Rydberg blockade on a 13-site patch of the square lattice, at detuning Δ = 3

13 atoms sit on a square grid of spacing 1 (dots are empty):
  .  .  1  .  .
  .  2  3  4  .
  5  6  7  8  9
  . 10 11 12  .
  .  . 13  .  .
A radius of 1.2 blockades 16 pairs: 1–3, 2–3, 2–6, 3–4, 3–7, 4–8, 5–6, 6–7, 6–10, 7–8, 7–11, 8–9, 8–12, 10–11, 11–12, 11–13. No such pair may be doubly excited. In units of half the Rabi frequency, H = −Σ σˣᵢ − Δk on the allowed configurations, where k counts excited atoms and Δ = 3. Bound the lowest energy E₀.

Bounds, including those on Hψ/ψ, ⟨k⟩ and the cliques' levels, are rounded outwards (lower ones down, upper ones up). Widths come from the printed bounds.

Keeping the blockade only inside the cliques {1,3}, {2}, {4}, {5,6}, {7}, {8,9}, {10}, {11,13}, {12} enlarges the space, which can only lower the energy. Each clique is then a superatom whose drive grows as √size, with lowest level −(3 + √(9 + 4×2))/2 > −3.562 and −(3 + √(9 + 4×1))/2 > −3.303, so E₀ ≥ −4×3.562 − 5×3.303 = −30.763.

Off-diagonal elements are ≤ 0, so E₀ ≥ min Hψ/ψ for any ψ > 0 (Barta). The N(k) configurations with k excitations leave at most F(k) atoms free to be excited. Take ψ = 2.37ᵏ. Then Hψ/ψ (last column) is lowest for an excited set that leaves the most free:
k | N | such a set | its free atoms | F | −k/2.37 − 3k − 2.37F ≥
0 | 1 | {} | {1…13} | 13 | −30.81
1 | 13 | {1} | {2,4…13} | 11 | −29.5
2 | 62 | {1,2} | {4,5,7…13} | 9 | −28.18
3 | 144 | {1,2,5} | {4,7…13} | 8 | −29.23
4 | 185 | {1,2,4,5} | {7,9…13} | 6 | −27.91
5 | 150 | {1,2,4,5,9} | {7,10,11,12,13} | 5 | −28.96
6 | 88 | {1,2,4,5,7,9} | {10,12,13} | 3 | −27.65
7 | 36 | {1,2,4,5,7,9,10} | {12,13} | 2 | −28.7
8 | 9 | {1,2,4,5,7,9,10,12} | {13} | 1 | −29.75
9 | 1 | {1,2,4,5,7,9,10,12,13} | {} | 0 | −30.8
So this ψ gives E₀ ≥ −30.81. From above, ψ = 3.4ᵏ weights the rows by N×11.56ᵏ, mostly k = 6 (2.7%), k = 7 (12.7%), k = 8 (36.8%) and k = 9 (47.3%). The unrounded weights give ⟨k⟩ ≥ 8.2779, so E₀ ≤ −(3 + 2/3.4)⟨k⟩ ≤ −29.70.

Now let ψ be any function of k. Barta gives E₀ ≥ −29.75 if every ratio r(k) = ψ(k+1)/ψ(k) has F(k)r(k) ≤ 29.75 − 3k − k/r(k−1). Rounding each down:
  r(0) = 29.75/13 → 2.288
  r(1) = (29.75 − 3 − 1/2.288)/11 → 2.392
  r(2) = (29.75 − 6 − 2/2.392)/9 → 2.545
  r(3) = (29.75 − 9 − 3/2.545)/8 → 2.446
  r(4) = (29.75 − 12 − 4/2.446)/6 → 2.685
  r(5) = (29.75 − 15 − 5/2.685)/5 → 2.577
  r(6) = (29.75 − 18 − 6/2.577)/3 → 3.14
  r(7) = (29.75 − 21 − 7/3.14)/2 → 3.26
  r(8) = (29.75 − 24 − 8/3.26)/1 → 3.296
and finally 29.75 − 27 − 9/3.296 ≈ 0.019 ≥ 0. This is a tridiagonal eigenproblem with squared off-diagonals (k+1)F(k) = 13, 22, 27, 32, 30, 30, 21, 16, 9. Rayleigh's upper bound replaces F(k) by its mean (k+1)N(k+1)/N(k), giving 13, 2²×62/13 ≈ 19.1, 3²×144/62 ≈ 20.9, 4²×185/144 ≈ 20.6, 5²×150/185 ≈ 20.3, 6²×88/150 ≈ 21.1, 7²×36/88 ≈ 20.0, 8²×9/36 ≈ 16.0, 9²×1/9 ≈ 9.00.

Or each excited atom brings its own factor:
atoms | neighbours | factor | true occupation ≈
1, 5, 9, 13 | 1: {3} | 3.21 | 0.92
2, 4, 10, 12 | 2: {3,6} | 3.21 | 0.92
3, 6, 8, 11 | 3: {1,2,4,7} | 0.22 | <0.0001
7 | 7: {3,6,8,11} | 3.21 | 0.92
Of the 689 configurations, none is worse than the first of these three:
  {3,6,8,11} excited, none free: −12 − 4/0.22 ≥ −30.182
  {1,2,4,5,7,9,10,12,13} excited, none free: −27 − 9/3.21 ≥ −29.804
  none excited, all free: −9×3.21 − 4×0.22 ≥ −29.770
So E₀ ≥ −30.182, against −30.81 with one factor.

Barta's and Rayleigh's bounds, each optimized separately, with parameters counted after symmetry and widths relative to the 2.725 that driving provably gains below −27:
  ψ(k), from the two tridiagonal eigenvalues (9 parameters): [−29.7412, −29.7051], 1.3%
  a factor per excited atom (4 parameters): [−29.8025, −29.7250], 2.8%
  × a function of k (12 parameters): [−29.7261, −29.7250], 0.040%
  × a factor per free atom (15 parameters): [−29.72508, −29.72500], 0.0029%
  × pair factors at distance 2 in the blockade graph (20 parameters, 0.1 s): [−29.72508, −29.72500], 0.0029%
  eigenvector (all 689 configurations): [−29.72501, −29.72500]

Eigenvectors also give E₀ ≥ −27.6767 at Δ = 2.75 and −31.7974 at 3.25. By concavity in Δ, the ground state's ⟨k⟩ lies between 4(29.725 − 27.6767) = 8.1932 and 4(31.7974 − 29.725) = 8.2896. So a measurement finds the one maximum independent set with probability ≥ ⟨k⟩ − 8 ≥ 0.1932 (numerically 0.45).